Temple and Lehmann bounds for the Cornell potential for bottom–charm mesons in the d wave

In the continuum in three dimensions, H = −0.4∇² + V(r), in GeV and GeV⁻¹, for a reduced mass of 1.25, with V(r) = −0.6/r + 0.15r. Bound the lowest level E with ℓ = 2, using N-term polynomials in r times r³ e^(−r) or in r² times r³ e^(−0.125r²) as reduced radial functions. Errors are relative to the kinetic energy.

Bounds are rounded outwards (lower ones down, upper ones up), and Temple's parameter ρ is rounded down. Errors and the gap come from the printed numbers.

Temple's bound, E ≥ ⟨H⟩ − σ²/(ρ − ⟨H⟩) with σ² = ⟨H²⟩ − ⟨H⟩², follows from (H − E)(H − ρ) ≥ 0. It needs a ρ above ⟨H⟩ and no higher than the rest of this sector's spectrum. Interval arithmetic shows V + 2.4/r² ≥ 1.66722 + 0.031633616/sinh²(0.14r) − 1.5788976 sech²(0.14r). That Pöschl–Teller potential, a constant plus 0.4[α²s(s − 1)/sinh²(αr) − α²b(b + 1) sech²(αr)] with α = 0.14, s = 2.57 and b = 13.7, adds 0.4[−α²(b − s − 2n)²] to that constant for n nodes. It therefore has its second level at 1.66722 + 0.4[−(0.14·9.13)²] ≈ 1.0137, so take ρ = 1.01. For reference, node counting gives 0.70665014 < E < 0.70665015, with a kinetic energy near 0.360. The tables give the N-term Ritz upper bound, that state's variance and Temple bound, and Lehmann's lower bound. Brackets give errors from the middle of the node count's interval.

For u = r³ e^(−r), Hu/u = 1.8/r − 0.4 + 0.15r. ⟨1/r⟩ = 1/3 ≈ 0.3333333 and ⟨r⟩ = 7/2 = 3.5, so ⟨H⟩ ≈ 0.725000. The square is 3.24/r² − 1.44/r + 0.7 − 0.12r + 0.0225r², so ⟨H²⟩ ≈ 0.432000 − 0.480000 + 0.700000 − 0.420000 + 0.315000 ≈ 0.547000 and σ² ≈ 0.021375. Temple subtracts 0.021375/0.28500 ≈ 0.07500.
With u normalized and ru added, the matrices of 1, H and H² are S ≈ [[1, 3.5], [3.5, 14]], H ≈ [[0.725, 2.5], [2.5, 10.55]] and G ≈ [[0.547, 1.7915], [1.7915, 8.1755]]. From the unrounded entries, Ritz's equation is λ² − 1.82857λ + 0.799286 ≈ 0. Lehmann's bound, the best Temple bound in the span, is the root below ρ of det(G − ρH − λ(H − ρS)), here λ² − 3.04727λ + 1.63499 ≈ 0.
N | Ritz | its σ² | its Temple bound | Lehmann
1 | 0.725 (5.1%) | 0.0214 | 0.649 (16%) | 0.649 (16%)
2 | 0.723 (4.5%) | 0.0150 | 0.670 (10%) | 0.695 (3.2%)
3 | 0.70804 (0.39%) | 0.001341 | 0.7035 (0.88%) | 0.7047 (0.54%)
4 | 0.70732 (0.19%) | 0.00177 | 0.7014 (1.5%) | 0.7048 (0.51%)
6 | 0.706670 (0.0055%) | 0.0000404 | 0.70653 (0.033%) | 0.706572 (0.022%)
8 | 0.7066553 (0.0014%) | 0.0000171 | 0.706598 (0.014%) | 0.706624 (0.0073%)
At N = 8 (60 ms), the Ritz state's innermost 1% of probability carries 55% of σ², and its outermost 1% carries 27%. The node count's ρ = 1.022 would take Lehmann's bound to 0.7066434 (0.0019%).

For u = r³ e^(−0.125r²), Hu/u = −0.6/r + 0.7 + 0.15r − 0.025r². ⟨1/r⟩ = 8/(15√π) ≈ 0.3009011, ⟨r⟩ = 6.4/√π ≈ 3.610813 and ⟨r²⟩ = 14, so ⟨H⟩ ≈ 0.7110813. The square is 0.36/r² − 0.84/r + 0.31 + 0.24r − 0.0125r² − 0.0075r³ + 0.000625r⁴, so ⟨H²⟩ ≈ 0.0360000 − 0.2527569 + 0.3100000 + 0.8665952 − 0.1750000 − 0.4332976 + 0.1575000 ≈ 0.509041 and σ² ≈ 0.003404. Temple subtracts 0.003404/0.2989 ≈ 0.01139.
Adding r²u gives S ≈ [[1, 14], [14, 252]], H ≈ [[0.711081, 9.99946], [9.99946, 198.855]] and G ≈ [[0.509041, 7.19922], [7.19922, 162.878]]. From the unrounded entries, Ritz's equation is λ² − 1.75112λ + 0.739517 ≈ 0. Lehmann's is λ² − 2.03287λ + 0.932833 ≈ 0.
N | Ritz | its σ² | its Temple bound | Lehmann
1 | 0.711082 (1.2%) | 0.003404 | 0.6996 (2.0%) | 0.6996 (2.0%)
2 | 0.7110 (1.2%) | 0.00339 | 0.6996 (2.0%) | 0.6997 (1.9%)
3 | 0.70744 (0.22%) | 0.00116 | 0.7036 (0.85%) | 0.7048 (0.51%)
4 | 0.70713 (0.13%) | 0.000849 | 0.7043 (0.65%) | 0.7048 (0.51%)
6 | 0.70678 (0.036%) | 0.000354 | 0.7056 (0.29%) | 0.70580 (0.24%)
8 | 0.706699 (0.014%) | 0.000186 | 0.70608 (0.16%) | 0.70615 (0.14%)
At N = 8 (0.1 s), the Ritz state's innermost 1% of probability carries 66% of σ², and its outermost 1% carries 6%.

With ρ = 1.01, the tables give at best 0.706624 ≤ E ≤ 0.7066553, a gap of 0.0087%.

Where the rounded working above lands on a short decimal, the bound is taken one unit further out, to allow for the digits not shown.